Three charged spinless bosons on a sphere around a monopole

Three charged spinless bosons move on a continuous sphere of radius R = 0.5 bohr, pierced evenly by two flux quanta (all Landau levels, no Zeeman term). In units of R and ħ²/mR², and with kinetic momenta π, H = Σ½πᵢ² + ΣV over three pairs, with V = 0.5/r along the chord r. E is the lowest level with L = 1.

Bounds are rounded outwards (lower ones down, upper ones up); a tiny safety margin can shift even round values. Gaps come from the printed numbers.

Shells l = 1, 2, 3, 4, … have energies 0.5, 2.5, 5.5, 9.5, … This symmetry first occurs in the configuration (1)³, and has 1, 1, 2, 1, 2, 2, 2, … multiplets at kinetic energies 1.5, 3.5, 5.5, 6.5, 8.5, 10.5, 11.5, … So r ≤ 2 gives E ≥ 1.5 + 3 × 0.25 = 2.25.

In Legendre polynomials 1/r = ΣPₖ and r = 4/3 − (4/5)P₁ − (4/21)P₂ − (4/45)P₃ − … By exchange symmetry and angular momentum J, that state and the first of some other symmetries have these numbers of pairs.
pair | J | ⟨1/r⟩ = ⟨P₀⟩ + ⟨P₁⟩ + … | ⟨r⟩ | L = 1 | L = 3 | L = 0 | L = 4
(1)², symmetric | 0 | 1 − 1/2 + 1/10 = 3/5 | 12/7 | 5/3 | 0 | 0 | 0
(1)², symmetric | 2 | 1 + 1/4 + 1/100 = 63/50 | 198/175 | 4/3 | 3 | 1 | 1
(1)(2), symmetric | 1 | 1 − 1/5 − 1/5 + 3/35 = 24/35 | 32/21 | 0 | 0 | 2 | 0
(1)(2), symmetric | 3 | 1 + 7/15 + 3/35 + 1/245 = 1144/735 | 416/441 | 0 | 0 | 0 | 2
For L = 1, first order is 1.5 + 0.5 × (1.0000 + 1.6800), so E ≤ 2.841. Bazley's V ≥ Π(ΠV⁻¹Π)⁻¹Π, with Π projecting on this configuration, puts 1/⟨r⟩ for ⟨1/r⟩, giving 1.5 + 0.5 × (0.9722 + 1.1785) ≈ 2.575. The untouched levels start at 3.5, so E ≥ 2.575.

Projecting V + c on all products under a kinetic cut leaves the others above cut − 3c. For example 1/(V + 13.9) ≈ 0.0695 − 0.00216P₁ − 0.00198P₂ − 0.00184P₃ − … Against Rayleigh–Ritz there, relative to the Coulomb shift 1.28:
cut | multiplets | c | lower | upper | gap | time
5.5 | 2 | 0.9 | 2.698 | 2.815 | 9.1% | 9 ms
10.5 | 7 | 2.5 | 2.739 | 2.786 | 3.7% | 20 ms
16.5 | 16 | 4.5 | 2.752 | 2.781 | 2.3% | 60 ms
26.5 | 34 | 7.9 | 2.759 | 2.779 | 1.6% | 0.19 s
44.5 | 74 | 13.9 | 2.764 | 2.777 | 1.0% | 2.1 s
At the last cut c = 0 would give 2.743. Altogether 2.764 ≤ E ≤ 2.777. In the trial state's main configurations, the projected (and trial) state has weight 0.985 (0.983) in (1)³, 0.010 (0.011) in (1)²(2) and 0.004 (0.004) in (1)(2)², and its pairs average P₁ ≈ −0.206 (−0.207), P₂ ≈ 0.036 (0.034) and P₃ ≈ −0.007 (−0.007).

The same method encloses those other symmetries' lowest levels.
symmetry | first in | first order | lowest level | against E
L = 3 | (1)³ | 1.5 + 0.5 × (3.7800) ≈ 3.390 | [3.161, 3.189] | 0.384 to 0.425 above
L = 0 | (1)²(2) | 3.5 + 0.5 × (1.2600 + 1.3714) ≈ 4.816 | [4.758, 4.771] | 1.981 to 2.007 above
L = 4 | (1)²(2) | 3.5 + 0.5 × (1.2600 + 3.1129) ≈ 5.686 | [5.423, 5.466] | 2.646 to 2.702 above